One electron on the bare nuclei of C₃H₂FN (SMILES N#C/C=C\F)

The 7 nuclei of C₃H₂FN are fixed by this idealized Z-matrix, in bohr and degrees:
N1
C2 N1 2.2
C3 C2 2.7 N1 180
C4 C3 2.5 C2 122
F5 C4 2.55 C3 123 C2 0
H6 C3 2.05 C2 117 C4 180
H7 C4 2.05 C3 126 C2 180
One nonrelativistic electron in ℝ³ has H = −½Δ − Σ Zᵢ/rᵢ in atomic units. We enclose the deepest levels of this ion, C₃H₂FN³⁵⁺.

Bounds are rounded outwards (lower ones down, upper ones up). Percentages come from the printed numbers.

Near a nucleus Z, the other 6 attract by Φ + U₁ + U₂ + …, where the multipole Uₗ has the angular mean square (Mₗrˡ)²/(2l+1), so M₁ is the field. Its 1s level should be near e = −Z²/2 − Φ. Distances are shown rounded, but all sums use them unrounded.
N1: Φ = 6/2.2 + 6/4.9 + 6/6.58 + 9/6.79 + 1/6.11 + 1/8.57 ≈ 6.470, so e ≈ −30.970. The fields, 1.2 from C2, 0.25 from C3, 0.20 from F5, 0.14 from C4 and 2 more, combine to M₁ = 1.82; M₂ = 0.649 and M₃ = 0.269.
C2: Φ = 7/2.2 + 6/2.7 + 6/4.55 + 9/5.32 + 1/4.06 + 1/6.48 ≈ 8.815, so e ≈ −26.815. The fields, 1.4 from N1, 0.82 from C3, 0.32 from F5, 0.29 from C4 and 2 more, combine to M₁ = 0.398; M₂ = 1.02 and M₃ = 0.184.
C3: Φ = 7/4.9 + 6/2.7 + 6/2.5 + 9/4.44 + 1/2.05 + 1/4.06 ≈ 8.813, so e ≈ −26.813. The fields, 0.96 from C4, 0.82 from C2, 0.46 from F5, 0.29 from N1 and 2 more, combine to M₁ = 1.17; M₂ = 0.547 and M₃ = 0.275.
C4: Φ = 7/6.58 + 6/4.55 + 6/2.5 + 9/2.55 + 1/3.97 + 1/2.05 ≈ 9.053, so e ≈ −27.053. The fields, 1.4 from F5, 0.96 from C3, 0.29 from C2, 0.24 from H7 and 2 more, combine to M₁ = 1.29; M₂ = 0.654 and M₃ = 0.341.
F5: Φ = 7/6.79 + 6/5.32 + 6/4.44 + 6/2.55 + 1/6.29 + 1/3.80 ≈ 6.285, so e ≈ −46.785. The fields, 0.92 from C4, 0.30 from C3, 0.21 from C2, 0.15 from N1 and 2 more, combine to M₁ = 1.49; M₂ = 0.422 and M₃ = 0.147.

Cutting space into disjoint balls and their exterior, with Neumann conditions, lowers every level. For a nucleus alone in a ball of radius d, the slopes of hydrogen's regular s and p solutions at Zd give floors, in units of Z²: F (d = 1.2) has its first two levels above −0.501×81 and −0.136×81; N (d = 0.8) has its first two levels above −0.503×49 and −0.181×49; C (d = 0.9) has its first two levels above −0.504×36 and −0.183×36; H (d = 0.6) has no level under −2.557. In F5's ball the others attract by at most Σ Z/(distance − 1.2) ≈ 7/5.59 + 6/4.12 + 6/3.24 + 6/1.35 + 1/5.09 + 1/2.60, which rounds up to 9.6. The exterior's potential is harmonic, so it is lowest on some ball's surface. For each ball, here are that attraction, the floors under its first two levels, and the floor under the potential on its surface.
ball | others | first | second | surface
N1 | 8.7 | −33.4 | −17.6 | −17.5
C2 | 12.9 | −31.1 | −19.5 | −19.6
C3 | 12.6 | −30.8 | −19.2 | −19.3
C4 | 13.3 | −31.5 | −19.9 | −20.0
F5 | 9.6 | −50.2 | −20.7 | −17.1
H7 (the worst H) | 10.9 | −13.5 | – | −12.6
So at most 5 levels lie under ρ = −20.7, set by F5's second level, and the ground energy is at least −50.2, against −648 for the united atom.

With that count, Temple's lower bound lies about σ²/(−20.7 − e) under the energy of a trial function with variance σ². A plain 1s has σ² ≈ M₁²/Z² + 9M₂²/2Z⁴ + 45M₃²/Z⁶. The factor 1 + Σ Uₗ(1/(lZ²) + r/((l+1)Z)), over l ≤ L, cancels those multipoles and gains about 9M₁²/4Z⁴ + 15M₂²/2Z⁶ + 525M₃²/8Z⁸.
N1: σ² ≈ 1.82²/49 + 0.649²/534 + 0.269²/2614 ≈ 0.068, and with every remainder bounded it is at most 0.069, costing 0.069/10.3 = 0.0067. Polarizing gains 0.0031 + 2.7×10⁻⁵ + 8.2×10⁻⁷, and leaves σ² ≤ 0.0013, 0.00014, 9.1×10⁻⁵ for L = 1, 2, 3.
C2: σ² ≈ 0.398²/36 + 1.02²/288 + 0.184²/1037 ≈ 0.0080, and with every remainder bounded it is at most 0.0083, costing 0.0083/6.12 = 0.0014. Polarizing gains 0.00028 + 0.00017 + 1.3×10⁻⁶, and leaves σ² ≤ 0.0039, 9.6×10⁻⁵, 5.0×10⁻⁵ for L = 1, 2, 3.
C3: σ² ≈ 1.17²/36 + 0.547²/288 + 0.275²/1037 ≈ 0.039, and with every remainder bounded it is at most 0.040, costing 0.040/6.11 = 0.0065. Polarizing gains 0.0024 + 4.8×10⁻⁵ + 3.0×10⁻⁶, and leaves σ² ≤ 0.0013, 0.00017, 6.3×10⁻⁵ for L = 1, 2, 3.
C4: σ² ≈ 1.29²/36 + 0.654²/288 + 0.341²/1037 ≈ 0.048, and with every remainder bounded it is at most 0.049, costing 0.049/6.35 = 0.0077. Polarizing gains 0.0029 + 6.9×10⁻⁵ + 4.5×10⁻⁶, and leaves σ² ≤ 0.0019, 0.00026, 9.8×10⁻⁵ for L = 1, 2, 3.
F5: σ² ≈ 1.49²/81 + 0.422²/1458 + 0.147²/11810 ≈ 0.028, and with every remainder bounded it is at most 0.028, costing 0.028/26.1 = 0.0011. Polarizing gains 0.00076 + 2.5×10⁻⁶ + 3.3×10⁻⁸, and leaves σ² ≤ 0.00016, 7.0×10⁻⁶, 4.6×10⁻⁶ for L = 1, 2, 3.

Lehmann's method treats the 5 functions together: if (H−λ)(H−ρ) is negative on the span of m of them, m levels lie between λ and ρ. Terms between sites are bounded by Cauchy–Schwarz. This and Ritz's upper bounds take 0.5 s of interval arithmetic. The table has each level's enclosure without polarization, its widths before rounding as L grows, and the best enclosure.
level | near | L=0 | widths at L=1, 2, 3 | best | width/Φ
1 | F5 | [−46.7860, −46.7848] | 6×10⁻⁶, 2×10⁻⁷, 2×10⁻⁷ | [−46.7856534, −46.7856532] | 3×10⁻⁶%
2 | N1 | [−30.9763, −30.9696] | 0.0001, 1×10⁻⁵, 8×10⁻⁶ | [−30.972749, −30.972740] | 0.0001%
3 | C4 | [−27.0605, −27.0527] | 0.0003, 5×10⁻⁵, 2×10⁻⁵ | [−27.05577, −27.05574] | 0.0003%
4 | C3 | [−26.8196, −26.8128] | 0.001, 0.0007, 0.0007 | [−26.8161, −26.8152] | 0.01%
5 | C2 | [−26.8160, −26.8125] | 0.001, 0.0007, 0.0007 | [−26.8151, −26.8143] | 0.009%

The C levels spread over at least 0.240, from C4 up to C2. To more digits N1's e is in [−30.9696053, −30.9696052], so level 2 lies between 0.00313 and 0.00315 below it. The balls' −50.2 was 7.3% too low.